Dicke model of 20 + 2 + 1 qubits

Qubits with Pauli matrices X, Y, Z form groups of N = 20, 2 and 1, and Σₛ sums over group s. They couple to an untruncated mode through q = a + a† and yₛ = ΣₛXᵢ/√Nₛ. In units of a's quantum,
H = a†a + 0.25Σ₁Zᵢ + 0.5Σ₂Zᵢ + 0.75Σ₃Zᵢ + 0.6qy₁ + 0.4qy₂ + 0.5qy₃.
Enclose the ground energy E over all spin sectors, and ⟨q²⟩.

Bounds are rounded outwards (lower ones down, upper ones up), and product states' energies are rounded up. Gaps come from the printed numbers.

With |A|² = A†A, a†a = |a − a†|²/4 + q²/4 − 1/2, so the commuting coordinates x = (q, y₁, y₂, y₃) have the potential xᵀKx/4, with K = [1, 1.2, 0.8, 1; 1.2, 0, 0, 0; 0.8, 0, 0, 0; 1, 0, 0, 0]. The qubits' splittings are Δ = 0.5, 1, 1.5. If each group were an oscillator (Holstein–Primakoff), the squared frequencies would be the eigenvalues of diag(1, 0.5, 1, 1.5)(K + diag(0, 0.5, 1, 1.5)), so z⁴ − 4.5z³ + 3.7025z² + 2.19z − 1.7925 = 0 and z ≈ −0.674, 0.595, 1.41, 3.17. A negative root means that ⟨X⟩ = 0 is unstable at large N, so there is no estimate. A product state with ⟨X⟩ = 0.969, 0.972, 0.979, and each mode in its best Gaussian state, gives E ≤ −14.8687. Ritz's method on 546 permutation-symmetric states about it gives E ≤ −14.8795, a gain of C ≈ 0.0108.

From below, subtract |A|²/4 for one operator A on each mode and each qubit, as if the ground state were a Gaussian in x.
For a: A = (a − a†) + 0.982q + 1.25y₁ + 0.695y₂ + 0.793y₃. Its commutator leaves (0.982 − 1)/2 = −0.009.
For a qubit of group 1: A = −icY + 1.42(X − y₁/√20) + (0.122q + 0.374y₁ − 0.321y₂ − 0.276y₃)/√20. Its own X has the weight 1.42 + (0.374 − 1.42)/20 = 1.3677, so c = 0.5/1.3677 ≈ 0.36558 makes the commutator supply 0.25Z. In the sum over the group, Σ(X − y/√N)² = N − y² and its cross terms cancel, so the group costs 20(c² + 1.42²)/4 ≤ 10.7503.
For a qubit of group 2: A = −icY + 2.06(X − y₂/√2) + (0.089q − 0.42y₁ + 1.906y₂ − 0.141y₃)/√2. Its own X has the weight 2.06 + (1.906 − 2.06)/2 = 1.983, so c = 1/1.983 ≈ 0.50429, and the cost is 2(c² + 2.06²)/4 ≤ 2.249.
For the single qubit: A = −icY + 0.102q − 0.366y₁ − 0.143y₂ + 2.591y₃, with c = 1.5/2.591. Adding 2.729²(y₃² − 1)/4 = 0 makes its cost (c² + 2.729²)/4 ≤ 1.9457.
Let W's rows be the linear forms in x that end each A. What is left of K is
K + diag(0, 1.42², 2.06², 2.729²) − WᵀW = [0.002467, 0.001584, 0.001624, 0.003213; 0.001584, 0.003668, −0.000514, 0.00106; 0.001624, −0.000514, 0.004249, −0.000472; 0.003213, 0.00106, −0.000472, 0.009254].
That is positive semidefinite, with the nonzero pivots 0.0025, 0.0027, 0.0023, 2.4e-4, so E ≥ −0.009 − 10.7503 − 2.249 − 1.9457 = −14.954.

With more digits, and with parts of W left out:
restriction | lower bound | gap/C | time
no x in the mode's A (adiabatic) | −15.369 | 45 | 10 ms
W diagonal | −16.381 | 139 | 10 ms
no q in the qubits' A | −14.953 | 6.8 | 10 ms
no y in the mode's A | −15.365 | 45 | 10 ms
no restriction | −14.9432 | 5.9 | 10 ms

Re-optimized squares give H + 0.01q² ≥ −14.4281 and H − 0.01q² ≥ −15.5036. Subtracting E ≤ −14.8795 and dividing shows 45.14 ≤ ⟨q²⟩ ≤ 62.41 in the ground state, where a's vacuum has 1.

With one thing changed, and C taken afresh in each row:
change | product state's ⟨X⟩ | its energy | oscillator estimate | E | gap/C
mode–qubit couplings × 0.25 | 0, 0, 0 | −6.750000 | −6.778618 | [−6.778495, −6.778447] | 0.0017
× 0.5 | 0.283, 0.296, 0.344 | −6.756 | unstable | [−6.942, −6.929] | 0.075
× 0.75 | 0.898, 0.907, 0.931 | −9.352 | unstable | [−9.474, −9.381] | 3.2
× 1.5 | 0.994, 0.994, 0.996 | −31.9849 | unstable | [−32.0204, −31.9875] | 13
× 2 | 0.998, 0.998, 0.999 | −56.4221 | unstable | [−56.4430, −56.4233] | 16
each N × 4 | 0.969, 0.972, 0.979 | −59.474 | unstable | [−59.547, −59.485] | 5.6
each N × 20 | 0.969, 0.972, 0.979 | −297.374 | unstable | [−297.447, −297.385] | 5.6